Which solvable potential comes closest to a string-breaking potential for strangeonium?

In the continuum in three dimensions, H = −2∇² + V(r), in GeV and GeV⁻¹, for two quarks of mass 0.5, with V(r) = −0.5/r + 4(1 − e^(−0.05r)). With n radial nodes, bound the levels (n = 0, ℓ = 0), (n = 0, ℓ = 1), (n = 0, ℓ = 2) and (n = 2, ℓ = 0) by pointwise comparison with solvable potentials. Errors, in brackets, are relative to the binding energy below V(∞) = 4.

Bounds are rounded outwards (lower ones down, upper ones up). Errors and the gap come from the printed numbers.

Let U be V plus the centrifugal term. If U − W ≥ c everywhere, min–max puts each level above c plus W's level, and U − W ≤ c puts it below. Each c is proved in interval arithmetic, for rounded parameters. Only some of the forms tried are listed. On each side the last is the best, leaving aside any that barely improves on a simpler one. Errors are measured from the middle of the node count's interval.

For n = 0, ℓ = 0, U = −0.5/r + 4(1 − e^(−0.05r)), and a validated node count gives 0.7458 < E < 0.7459.
- The Coulomb form, W = 2[s(s − 1)/r² − b/r], has the level 2[−b²/(2n + 2s)²]. With s = 1 and b = 0.799: W = −1.598/r and U − W ≥ 0.909, tightest at r ≈ 2.5. Adding 2[−(0.799/2)²] ≈ −0.3192 gives E ≥ 0.58 (5.1%).
- The Pöschl–Teller form, W = 2[α²s(s − 1)/sinh²(αr) − α²b(b + 1) sech²(αr)], has the level 2[−α²(b − s − 2n)²] if b > s + 2n. With α = 0.26, s = 0.84 and b = 2.53: W = −0.01817088/sinh²(0.26r) − 1.20745768 sech²(0.26r) and U − W ≥ 1.0872, tightest at r ≈ 0.99 and 4.2. Adding 2[−(0.26·1.69)²] ≈ −0.3861 gives E ≥ 0.701 (1.4%).
- From below, the search found no gain from moving s away from 1 in the Coulomb form.
- The oscillator form, W = 2[s(s − 1)/r² + b²r²], has the level 2[b(4n + 2s + 1)]. With s = 1 and b = 0.122: W = 0.029768r² and U − W ≤ 0.135, tightest at r ≈ 3.5. Adding 2[0.122·3] ≈ 0.732 gives E ≤ 0.87 (3.8%).
- Pöschl–Teller, with α = 0.096, s = 1 and b = 14.1: W = −3.92435712 sech²(0.096r) and U − W ≤ 4.013, tightest at r ≈ 3.4. Adding 2[−(0.096·13.1)²] ≈ −3.163 gives E ≤ 0.85 (3.2%).
- The trigonometric Rosen–Morse form, W = 2[s(s − 1)α²/sin²(αr) − bα cot(αr)], has the level 2[−b²/(2n + 2s)² + α²(n + s)²] inside a wall at π/α. With α = 0.35, s = 1.21 and b = 0.758: W = 0.0622545/sin²(0.35r) − 0.5306 cot(0.35r) and U − W ≤ 0.6304, tightest at r ≈ 1.2 and 4.5. Adding 2[0.4235² − (0.758/2.42)²] ≈ 0.1625 gives E ≤ 0.793 (1.4%).
- From above, the search found no gain from moving s away from 1 in the oscillator form.
The gap is 2.8%. This is how far the two best curves lie from U:
r | 0.77 | 1.7 | 3 | 4.8 | 6.9
probability inside r | 2% | 16% | 49% | 85% | 98%
Pöschl–Teller, below | 0.0222 | 0.0310 | 0.0208 | 0.0090 | 0.1361
trigonometric Rosen–Morse, above | 0.0859 | 0.0128 | 0.0183 | 0.0023 | 0.2738

For n = 0, ℓ = 1, U = −0.5/r + 4(1 − e^(−0.05r)) + 4/r², and a validated node count gives 1.20746 < E < 1.20747.
- Coulomb, with s = 2 and b = 1.8: W = 4/r² − 3.6/r and U − W ≥ 1.494, tightest at r ≈ 4.4. Adding 2[−(1.8/4)²] ≈ −0.405 gives E ≥ 1.08 (4.6%).
- Pöschl–Teller, with α = 0.14, s = 1.8 and b = 5.7: W = 0.056448/sinh²(0.14r) − 1.497048 sech²(0.14r) and U − W ≥ 1.79373, tightest at r ≈ 2.8 and 6.2. Adding 2[−(0.14·3.9)²] ≈ −0.596232 gives E ≥ 1.1974 (0.36%).
- Oscillator, with s = 2 and b = 0.091: W = 4/r² + 0.016562r² and U − W ≤ 0.3719, tightest at r ≈ 5.2. Adding 2[0.091·5] ≈ 0.9100 gives E ≤ 1.282 (2.7%).
- Pöschl–Teller, with α = 0.075, s = 2 and b = 17.6: W = 0.0225/sinh²(0.075r) − 3.6828 sech²(0.075r) and U − W ≤ 4.0021, tightest at r ≈ 5.1 and ∞. Adding 2[−(0.075·15.6)²] ≈ −2.7378 gives E ≤ 1.265 (2.1%).
- Trigonometric Rosen–Morse, with α = 0.19, s = 2.55 and b = 2.07: W = 0.2853705/sin²(0.19r) − 0.7866 cot(0.19r) and U − W ≤ 1.0824, tightest at r ≈ 3.0 and 6.8. Adding 2[0.4845² − (2.07/5.1)²] ≈ 0.1400 gives E ≤ 1.223 (0.56%).

For n = 0, ℓ = 2, U = −0.5/r + 4(1 − e^(−0.05r)) + 12/r², and a validated node count gives 1.54857 < E < 1.54858.
- Coulomb, with s = 3 and b = 2.97: W = 12/r² − 5.94/r and U − W ≥ 1.9432, tightest at r ≈ 6.1. Adding 2[−(2.97/6)²] ≈ −0.4901 gives E ≥ 1.453 (3.9%).
- Pöschl–Teller, with α = 0.1, s = 2.72 and b = 8.96: W = 0.093568/sinh²(0.1r) − 1.784832 sech²(0.1r) and U − W ≥ 2.32217, tightest at r ≈ 4.3 and 8.7. Adding 2[−(0.1·6.24)²] ≈ −0.77875 gives E ≥ 1.5434 (0.21%).
- Oscillator, with s = 3 and b = 0.0745: W = 12/r² + 0.0111005r² and U − W ≤ 0.5662, tightest at r ≈ 6.9. Adding 2[0.0745·7] ≈ 1.0430 gives E ≤ 1.610 (2.5%).
- Pöschl–Teller, with α = 0.065, s = 3 and b = 19.9: W = 0.0507/sinh²(0.065r) − 3.5144395 sech²(0.065r) and U − W ≤ 4.0043, tightest at r ≈ 6.6 and ∞. Adding 2[−(0.065·16.9)²] ≈ −2.4134 gives E ≤ 1.591 (1.7%).
- Trigonometric Rosen–Morse, with α = 0.14, s = 3.77 and b = 3.34: W = 0.40936168/sin²(0.14r) − 0.9352 cot(0.14r) and U − W ≤ 1.39162, tightest at r ≈ 4.2 and 8.5. Adding 2[0.5278² − (3.34/7.54)²] ≈ 0.16470 gives E ≤ 1.5564 (0.32%).

For n = 2, ℓ = 0, U = −0.5/r + 4(1 − e^(−0.05r)), and a validated node count gives 1.9160 < E < 1.9161.
- Coulomb, with s = 1 and b = 2.95: W = −5.9/r and U − W ≥ 1.936, tightest at r ≈ 6.0. Adding 2[−(2.95/6)²] ≈ −0.483 gives E ≥ 1.45 (22%).
- Pöschl–Teller, with α = 0.12, s = 0.78 and b = 8.23: W = −0.00494208/sinh²(0.12r) − 2.18773152 sech²(0.12r) and U − W ≥ 2.1911, tightest at r ≈ 1.1 and 11. Adding 2[−(0.12·3.45)²] ≈ −0.3428 gives E ≥ 1.848 (3.3%).
- Oscillator, with s = 1 and b = 0.0574: W = 0.00658952r² and U − W ≤ 0.866, tightest at r ≈ 9.7. Adding 2[0.0574·11] ≈ 1.263 gives E ≤ 2.13 (10%).
- Pöschl–Teller, with α = 0.055, s = 1 and b = 22.9: W = −3.3112255 sech²(0.055r) and U − W ≤ 4.011, tightest at r ≈ 9.1 and ∞. Adding 2[−(0.055·17.9)²] ≈ −1.938 gives E ≤ 2.08 (7.9%).
- Trigonometric Rosen–Morse, with α = 0.15, s = 1.86 and b = 2.28: W = 0.071982/sin²(0.15r) − 0.684 cot(0.15r) and U − W ≤ 1.528, tightest at r ≈ 1.8 and 12. Adding 2[0.579² − (2.28/7.72)²] ≈ 0.496 gives E ≤ 2.03 (5.5%).

By these comparisons, the step from (n = 0, ℓ = 2) up to (n = 2, ℓ = 0) is between 0.29 and 0.49, which proves their order.